Lower bounds from smaller clusters, for t d K⁻ K⁻ μ⁻

Five point charges move in continuous three-dimensional space, with H = Σ pᵢ²/2mᵢ + Σᵢ<ⱼ qᵢqⱼ/rᵢⱼ and ħ = 1. Particles 1 to 5 are t, d, K⁻, K⁻, μ⁻, with charges +1, +1, −1, −1, −1 and masses 26.58, 17.75, 4.672, 4.672, 1 in muon masses, so that energies are in muonic hartree. Only Coulomb forces act, and nothing decays. E is the bottom of the spectrum, at zero total momentum, with identical particles symmetric in space. Labels such as 13 name groups of particles. Bound E by splitting H.

Bounds are rounded outwards (lower ones down, upper ones up). Gaps, and percentages of them, come from the printed numbers.

If H is split into pieces, E is at least the sum of their ground energies. An attraction −g/r with kinetic energy νk²/2, where the momentum k is conjugate to the separation, has the ground energy −g²/(2ν). An isolated pair has ν = 1/mᵢ + 1/mⱼ:
attracting pairs | g | ν | energy alone
13, 14 | 1 | 1/26.58 + 1/4.672 | −1.987
15 | 1 | 1/26.58 + 1 | −0.4819
23, 24 | 1 | 1/17.75 + 1/4.672 | −1.849
25 | 1 | 1/17.75 + 1 | −0.4733

Drop the repulsions (12, 34, 35, 45) and divide each particle's kinetic energy equally among its attractions. Rounded down, the pairs get ν₁₃ = ν₁₄ = 0.1195; ν₁₅ = 0.5125; ν₂₃ = ν₂₄ = 0.1257; ν₂₅ = 0.5187, so E ≥ −½[2 × 1/0.1195 + 1/0.5125 + 2 × 1/0.1257 + 1/0.5187] ≥ −18.264. Better, particle 1 gives 0.5 to 13 and 0.5 to 14; 2 gives 0.5 to 23 and 0.5 to 24; 3 gives 0.52 to 13 and 0.48 to 23; 4 gives 0.52 to 14 and 0.48 to 24; 5 gives 0.5 to 15 and 0.5 to 25. Then ν₁₃ = ν₁₄ = 0.1301; ν₁₅ = ν₂₅ = 0.5; ν₂₃ = ν₂₄ = 0.1309, and E ≥ −½[2 × 1/0.1301 + 2 × 1/0.5 + 2 × 1/0.1309] ≥ −17.326.

At zero total momentum p₁ can be eliminated, and any combination Σcₙpₙ with cⱼ − cᵢ = 1 (and c₁ = 0) is conjugate to the separation of i and j. A semidefinite program picks
k₁₃ = 0.338p₂ + p₃ + 0.194p₄ + 0.209p₅, ν₁₃ = 0.173
k₁₄ = 0.338p₂ + 0.194p₃ + p₄ + 0.209p₅, ν₁₄ = 0.173
k₁₅ = 0.036p₂ + 0.022p₃ + 0.022p₄ + p₅, ν₁₅ = 0.529
k₂₃ = −0.383p₂ + 0.617p₃ − 0.135p₄ − 0.119p₅, ν₂₃ = 0.1792
k₂₄ = −0.383p₂ − 0.135p₃ + 0.617p₄ − 0.119p₅, ν₂₄ = 0.1792
k₂₅ = −0.044p₂ − 0.014p₃ − 0.014p₄ + 0.956p₅, ν₂₅ = 0.532
To three decimals, Σνk² is 0.094p₂² + 0.251p₃² + 0.251p₄² + 1.035p₅² + 0.075p₂·p₃ + 0.075p₂·p₄ + 0.075p₂·p₅ + 0.075p₃·p₄ + 0.075p₃·p₅ + 0.075p₄·p₅, and twice the kinetic energy is 0.094p₂² + 0.252p₃² + 0.252p₄² + 1.038p₅² + 0.075p₂·p₃ + 0.075p₂·p₄ + 0.075p₂·p₅ + 0.075p₃·p₄ + 0.075p₃·p₅ + 0.075p₄·p₅. Unrounded, the latter minus the former is positive semidefinite. So E ≥ −½[2 × 1/0.173 + 1/0.529 + 2 × 1/0.1792 + 1/0.532] ≥ −13.246.

A triple can also keep part of a repulsion. Each takes a positive part of the kinetic form, which fixes its three ν (rounded here, with their shares of the isolated values; the rest of each is spent in triples that lack that pair). Its energy is at least inf (hφ)/φ for its Hamiltonian h and any φ > 0 (Barta). Here log φ is a polynomial of 255 terms in compactified distances, and Bernstein expansions verify the infimum. With optimized shares:
134: potential −0.42/r₁₃ − 0.42/r₁₄ + 0.49/r₃₄, with ν₁₃ = 0.08344 (33%), ν₁₄ = 0.08344 (33%), ν₃₄ = 0.01540 (3.6%). Its pair 13 alone would have −1.057, and the triple is above −1.0591.
135 (and likewise 145): potential −0.18/r₁₃ − 0.5/r₁₅ + 0.5/r₃₅, with ν₁₃ = 0.03623 (14%), ν₁₅ = 0.27956 (27%), ν₃₅ = 0.17926 (15%). Its pair 13 alone would have −0.4471, and the triple is above −0.4526.
234: potential −0.42/r₂₃ − 0.42/r₂₄ + 0.51/r₃₄, with ν₂₃ = 0.08980 (33%), ν₂₄ = 0.08980 (33%), ν₃₄ = 0.00050 (0.12%). Its pair 23 alone would have −0.9822, and the triple is above −0.9883.
235 (and likewise 245): potential −0.17/r₂₃ − 0.5/r₂₅ + 0.5/r₃₅, with ν₂₃ = 0.03377 (12%), ν₂₅ = 0.29214 (28%), ν₃₅ = 0.15068 (12%). Its pair 23 alone would have −0.4279, and the triple is above −0.4365.
123 (and likewise 124): potential −0.4/r₁₃ − 0.41/r₂₃ + 0.5/r₁₂, with ν₁₃ = 0.1034 (41%), ν₂₃ = 0.1086 (40%), ν₁₂ = 0.0001 (0.11%). Its pair 13 alone would have −0.7737, and the triple is above −0.7785.
No attraction goes to 125. So E ≥ −1.0591 − 2 × 0.4526 − 0.9883 − 2 × 0.4365 − 2 × 0.7785 ≥ −5.383.

From above, 300 correlated Gaussians give E ≤ −4.047, in ball arithmetic. Relative to that energy:
pieces | E ≥ | gap | seconds
pairs, equal shares | −18.264 | 351% | –
pairs, tuned shares | −17.326 | 328% | –
pairs, mixed momenta | −13.246 | 227% | 0.08
triples | −5.383 | 33% | 150
Thus −5.383 ≤ E ≤ −4.047, from the row for triples. Triples close 85% of the gap that pairs leave.

The rest is uncertified. The triples' own trial energies add up to −5.337, so up to about 3.4% of their gap comes from bounding them, and the rest from the splitting. With the repulsions dropped, the best triples would give about −12.7. In the Gaussian state the repulsion is 1.98 (12), 1.82 (34) and 0.0183 (35, 45), or 42% of the pairs' gap of 9.199. Each triple's mean in that state exceeds its bound. The last column is the loss, relative to |E|, of the best splitting without that triple and its copies.
triple | mean | excess, over all copies | loss without it
134 | −0.8153 | 0.2438 | 15%
135 (×2) | −0.3328 | 0.2396 | 12%
234 | −0.7141 | 0.2742 | 14%
235 (×2) | −0.3079 | 0.2572 | 11%
123 (×2) | −0.6182 | 0.3206 | 64%

The relaxations' optimal ⟨1/r⟩, beside the Gaussian state's:
pairs | coupling | pairs' optimum | triples' optimum | Gaussians
12 | +1 | dropped | 0.84 | 1.98
13, 14 | −1 | 5.78 | 2.5 | 3.06
15 | −1 | 1.89 | 0.89 | 0.00914
23, 24 | −1 | 5.58 | 2.3 | 2.89
25 | −1 | 1.88 | 0.92 | 0.00914
34 | +1 | dropped | under 0.02 | 1.82
35, 45 | +1 | dropped | not resolved | 0.00914